Young-diagram inequalities for an SU(4) strip with three sites, one triangle and one square per cell

For each n ∈ ℤ, the sites aₙ, bₙ and cₙ have four states (colours), P swaps two sites, and

H = Σₙ [P(aₙ, bₙ) + P(bₙ, cₙ) + 2 P(aₙ, cₙ) + P(bₙ, bₙ₊₁) + P(cₙ, aₙ₊₁)].

Bound the ground-state energy per cell, e, in exact rationals.

Bounds and percentage ranges are rounded outwards (lower ends down, upper ends up), but values after ≈ are rounded to the nearest. The gap and percentages come from the printed bounds.

Averaged over n, let x = ⟨P(aₙ, bₙ) + P(bₙ, cₙ)⟩/2, y = ⟨P(aₙ, cₙ)⟩, z = ⟨P(bₙ, bₙ₊₁)⟩ and u = ⟨P(cₙ, aₙ₊₁)⟩, so that e = 2x + 2y + z + u. A block here is two groups of sites, with one coupling inside each and one between them. The sum P(A) of all swaps in a group equals Σ(column − row) over the boxes of its Young diagram, which has at most four rows and is written by row lengths. The swaps across are P(A; B) = P(A ∪ B) − P(A) − P(B), and α⊗β → γ gives the diagrams of A, B and A ∪ B. A block's lowest level, averaged over its images under the lattice's symmetries, is a linear inequality on the means, and a linear program combines these.

Single bonds give x ≥ −1, y ≥ −1, z ≥ −1 and u ≥ −1, so e ≥ −2 − 2 − 1 − 1 = −6. Such blocks of three or four gain nothing in x, y, z and u alone.

Blocks of five sites:
- P(b₁, a₂, c₂, b₃; b₂) is least for [211]⊗[1] → [2111], at −5 + 2 = −3, so x + z ≥ −3/2 (the last optimum had −2).
Then e = x + (x + z) + 2y + u ≥ −1 − 3/2 − 2 − 1 = −11/2 = −5.5. An optimal point is x = −1, y = −1, z = −1/2, u = −1. Such blocks of six gain nothing in x, y, z and u alone.

Bring in the uncoupled p = ⟨P(bₙ, aₙ₊₁) + P(cₙ, bₙ₊₁)⟩/2, which must cancel in the end:
- P(b₁, c₁, a₂, c₂, b₃; b₂) is least for [221]⊗[1] → [2211], at −5 + 2 = −3, tied with [311]⊗[1] → [3111], so 2x + 2z + p ≥ −3.
- 2P(b₁, a₂; c₁) − P(b₁, a₂) is least for [11]⊗[1] → [111], at 2(−3 + 1) − (−1) = −3, tied with [2]⊗[1] → [21], so 2x + 2u − p ≥ −3.
Then e = (1/2)(2x + 2z + p) + (1/2)(2x + 2u − p) + 2y ≥ −3/2 − 3/2 − 2 = −5. An optimal point is x = −7/9, y = −1, z = −5/9, u = −8/9, p = −1/3.

Bring in the uncoupled q = ⟨P(aₙ, aₙ₊₁) + P(cₙ, cₙ₊₁)⟩/2 and r = ⟨P(aₙ, bₙ₊₁) + P(bₙ, cₙ₊₁)⟩/2, which must cancel in the end:
- 2P(b₁, c₁, a₂, b₂; a₁, c₂) + 3P(b₁, c₁, a₂, b₂) is least for [1111]⊗[11] → [2211], at 2(−5 + 6 + 1) + 3×(−6) = −14, tied with [1111]⊗[2] → [3111] and [211]⊗[2] → [2211], so 10x + 4y + 3z + 3u + 6p + 4q + 4r ≥ −14.
- P(a₁, c₁, b₂, c₂; b₁, a₂) is least for [211]⊗[2] → [2211], at −5 + 2 − 1 = −4, tied with [22]⊗[11] → [2211], [22]⊗[2] → [222] and [31]⊗[11] → [3111], so 3x + y + z + u + q + r ≥ −4.
- 3P(a₁, c₁, b₂; b₁) − P(a₁, c₁, b₂) is least for [111]⊗[1] → [1111], at 3(−6 + 3) − (−3) = −6, tied with [21]⊗[1] → [211] and [3]⊗[1] → [31], so 6x − y + 3z − p − r ≥ −6.
- 3P(a₁, b₁, a₂; c₁) − P(a₁, b₁, a₂) is least for [111]⊗[1] → [1111], at 3(−6 + 3) − (−3) = −6, tied with [21]⊗[1] → [211] and [3]⊗[1] → [31], so 2x + 3y + 3u − p − q ≥ −6.
- 2P(a₁, b₂; b₁) − P(a₁, b₂) is least for [11]⊗[1] → [111], at 2(−3 + 1) − (−1) = −3, tied with [2]⊗[1] → [21], so 2x + 2z − r ≥ −3.
- 2P(a₁, a₂; c₁) − P(a₁, a₂) is least for [11]⊗[1] → [111], at 2(−3 + 1) − (−1) = −3, tied with [2]⊗[1] → [21], so 2y + 2u − q ≥ −3.
Then e = (1/38)(10x + 4y + 3z + 3u + 6p + 4q + 4r) + (4/19)(3x + y + z + u + q + r) + (3/38)(6x − y + 3z − p − r) + (3/38)(2x + 3y + 3u − p − q) + (9/38)(2x + 2z − r) + (20/19)y + (9/38)(2y + 2u − q) ≥ −7/19 − 16/19 − 9/19 − 9/19 − 27/38 − 20/19 − 27/38 = −88/19 ≈ −4.6316. An optimal point is x = −17/19, y = −1, z = −10/19, u = −6/19, p = −2/19, q = 7/19, r = 3/19.

All two-group blocks of up to six among seven consecutive sites (ordered a₁, b₁, c₁, a₂, …), with 12 unknowns, give e ≥ −1050/227 ≈ −4.6256 from 10 inequalities, a separate certificate that is not printed. The uncoupled p, q and r were picked with hindsight, by trying subsets of the means in this program's certificate.

From above, take products of antisymmetrized blocks. A swap is −1 inside one, and between blocks its mean is the chance of equal colours. Periods of 1, 2, 3 and 4 cells were searched.
- Single sites, repeated every two cells: give colour 1 to a₁, a₂, colour 2 to b₁, c₂ and colour 3 to c₁, b₂. Then x = 0, y = 0, z = 0 and u = 0, so e ≤ 0.
- Pairs, repeated every four cells: antisymmetrize a₁c₁ in colours {1, 2}, b₁b₂ in colours {3, 4}, a₂c₂ in colours {1, 2}, a₃c₃ in colours {3, 4}, b₃b₄ in colours {1, 2} and a₄c₄ in colours {3, 4}. Then x = 0, y = −1, z = (−2×1 + 2×0)/4 = −1/2 and u = (2×1/2 + 2×0)/4 = 1/4, so e ≤ −9/4 = −2.25.
- Up to four sites, repeated every two cells: antisymmetrize a₁b₁c₁ in colours {1, 2, 3} and a₂b₂c₂ in colours {1, 2, 4}. Then x = −1, y = −1, z = 2/9 and u = 2/9, so e ≤ −32/9 ≈ −3.5556.

Numerically, weighted clusters of 8 sites certify e ≥ −4.268 (1 s for the best cluster tried), and a matrix-product state of bond dimension 32 certifies e ≤ −3.986 (11 s). The gap between the rational bounds −1050/227 (from all two-group blocks) and −32/9 is 1.07, about 20% of the best upper bound's depth below the infinite-temperature energy of 1.5. By the numerical bounds, the rational lower bound's own error is 33 to 60% of that gap.

The matrix-product state has x = −0.9093, y = −0.9559, z = −0.1268, u = −0.1293, p = 0.1726, q = 0.1505 and r = 0.2473 (uncertified). Its excess over −88/19, which includes its own error, is the sum of each inequality's slack times its multiplier:

inequality | slack | multiplier | product
10x + 4y + 3z + 3u + 6p + 4q + 4r ≥ −14 | 2.9419 | 1/38 | 0.0774
3x + y + z + u + q + r ≥ −4 | 0.4579 | 4/19 | 0.0964
6x − y + 3z − p − r ≥ −6 | 0.6998 | 3/38 | 0.0552
2x + 3y + 3u − p − q ≥ −6 | 0.6027 | 3/38 | 0.0476
2x + 2z − r ≥ −3 | 0.6805 | 9/38 | 0.1612
y ≥ −1 | 0.0441 | 20/19 | 0.0464
2y + 2u − q ≥ −3 | 0.6791 | 9/38 | 0.1608

These products, from the rounded means, add up to 0.6450.